A vacancy with 9 nuclei, in a field

An electron spin 1/2 has H = 200 Sᶻ + Σ A S·I (model values, MHz) with 3 × ¹⁴N (I = 1, A = 3), 3 × ¹⁴N (I = 1, A = 2) and 3 × ¹⁴N (I = 1, A = −60). Bound the lowest energy E at M = Sᶻ + Σ Iᶻ = −7/2, 1/2 and 9/2.

Bounds are rounded outwards (lower ones down, upper ones up), and the pieces' minima and the coefficients in Hψ/ψ are rounded down. Gains and percentages come from the printed bounds.

A star of bonds has no sign problem, so by Perron–Frobenius each group's total spin K is maximal in the lowest state, K = (3, 3, 3). Give each a piece A S·K + βSᶻ − μm, with m = Sᶻ + Kᶻ. These sum to H − μM if Σβ = 200 + 2μ, and then E ≥ μM + the sum of their minima. Their lower Breit–Rabi levels are −A/4 − μm − ½√(A²(K+½)² + 2Aβm + β²), or AK/2 ± β/2 − μm in the stretched states m = ±(K+½). With μ = 0, β = (123, 77, 0) gives E ≥ −66.104 − 41.574 − 90.000 = −197.678 at every M.

Barta's bound is E ≥ min Hψ/ψ for any ψ > 0, with the off-diagonal elements made negative. View a group as 2K qubits with n up, and take ψ = Π zⁿ. To the diagonal energy, flip-flops add −Σ|A|z(2K − n)/2 with the electron up, and −Σ|A|n/(2z) with it down.

M = −7/2. The basis state Sᶻ = −1/2, Kᶻ = (3, −3, −3) gives E ≤ −(200 + 3×3 − 2×3 + 60×3)/2 = −191.5. With μ = −1.45 the minima are:
  A = 3, β = 188.9, at m = 5/2: −0.75 + 3.625 − ½√(10.5² + 2833.5 + 188.9²) ≥ −95.394
  A = 2, β = 17.9, at m = −7/2 (stretched): 3 − 8.95 − 5.075 ≥ −11.025
  A = −60, β = −9.7, at m = −7/2 (stretched): −90 + 4.85 − 5.075 ≥ −90.225
So E ≥ −95.394 − 11.025 − 90.225 + 5.075 = −191.569. With z = (20.61, 1.746, 0.9502), Hψ/ψ is at least:
  electron up, Σn = 5: −184.502 + 32.415n₁ + 2.746n₂ − 1.494n₃, least at (0, 0, 5): −191.972
  electron down, Σn = 6: −182.5 − 1.573n₁ − 1.573n₂ − 1.573n₃, least at (6, 0, 0): −191.938
So E ≥ −191.972 by Barta. Diagonalizing 49 states certifies [−191.568630, −191.568629], with ⟨Kᶻ⟩ ≈ (2.99, −2.99, −3.00).

M = 1/2. The basis state Sᶻ = −1/2, Kᶻ = (3, 1, −3) gives E ≤ −(200 + 3×3 + 2×1 + 60×3)/2 = −195.5. With μ = −0.997 the minima are:
  A = 3, β = 101.74, at m = 5/2: −0.75 + 2.4925 − ½√(10.5² + 1526.1 + 101.74²) ≥ −53.001
  A = 2, β = 103.05, at m = 1/2: −0.5 + 0.4985 − ½√(7² + 206.1 + 103.05²) ≥ −52.142
  A = −60, β = −6.784, at m = −7/2 (stretched): −90 + 3.392 − 3.4895 ≥ −90.098
So E ≥ −53.001 − 52.142 − 90.098 − 0.4985 = −195.7395. With z = (16, 19, 1), Hψ/ψ is at least:
  electron up, Σn = 9: −255.5 + 25.5n₁ + 20n₂, least at (0, 3, 6): −195.5
  electron down, Σn = 10: −182.5 − 1.594n₁ − 1.053n₂, least at (6, 4, 0): −196.276
So E ≥ −196.276 by Barta. Diagonalizing 73 states certifies [−195.62374, −195.62373], with ⟨Kᶻ⟩ ≈ (2.98, 1.01, −3.00).

M = 9/2. The basis state Sᶻ = −1/2, Kᶻ = (3, 3, −1) gives E ≤ −(200 + 3×3 + 2×3 + 60×1)/2 = −137.5. With μ = 19 the minima are:
  A = 3, β = 9.2, at m = 7/2 (stretched): 4.5 + 4.6 − 66.5 ≥ −57.400
  A = 2, β = 12.7, at m = 5/2: −0.5 − 47.5 − ½√(7² + 127 + 12.7²) ≥ −57.183
  A = −60, β = 216.1, at m = −3/2: 15 + 28.5 − ½√(210² + 38898 + 216.1²) ≥ −136.568
So E ≥ −57.400 − 57.183 − 136.568 + 85.5 = −165.651. With z = (23.35, 35.52, 2.217), Hψ/ψ is at least:
  electron up, Σn = 13: −639.83 + 36.525n₁ + 36.52n₂ + 36.51n₃, least at (1, 6, 6): −165.125
  electron down, Σn = 14: −182.5 − 1.565n₁ − 1.029n₂ + 16.468n₃, least at (6, 6, 2): −165.128
So E ≥ −165.128 by Barta. Diagonalizing 36 states certifies [−164.756, −164.755], with ⟨Kᶻ⟩ ≈ (3.00, 3.00, −1.07).

Each bound's distance from the upper end of E's enclosure, relative to that end's gain below the basis state. The last two bounds optimize a log ψ that is quadratic in the n's:
M | gain | pieces | Barta | quadratic, lower | quadratic, upper
−7/2 | 0.068629 | 0.54% | 588% | −191.568636 (0.010%) | −191.568628 (<0.01%)
1/2 | 0.12373 | 94% | 527% | −195.650 (21%) | −195.62360 (0.11%)
9/2 | 27.255 | 3.3% | 1.4% | −164.845 (0.33%) | −164.755 (<0.01%)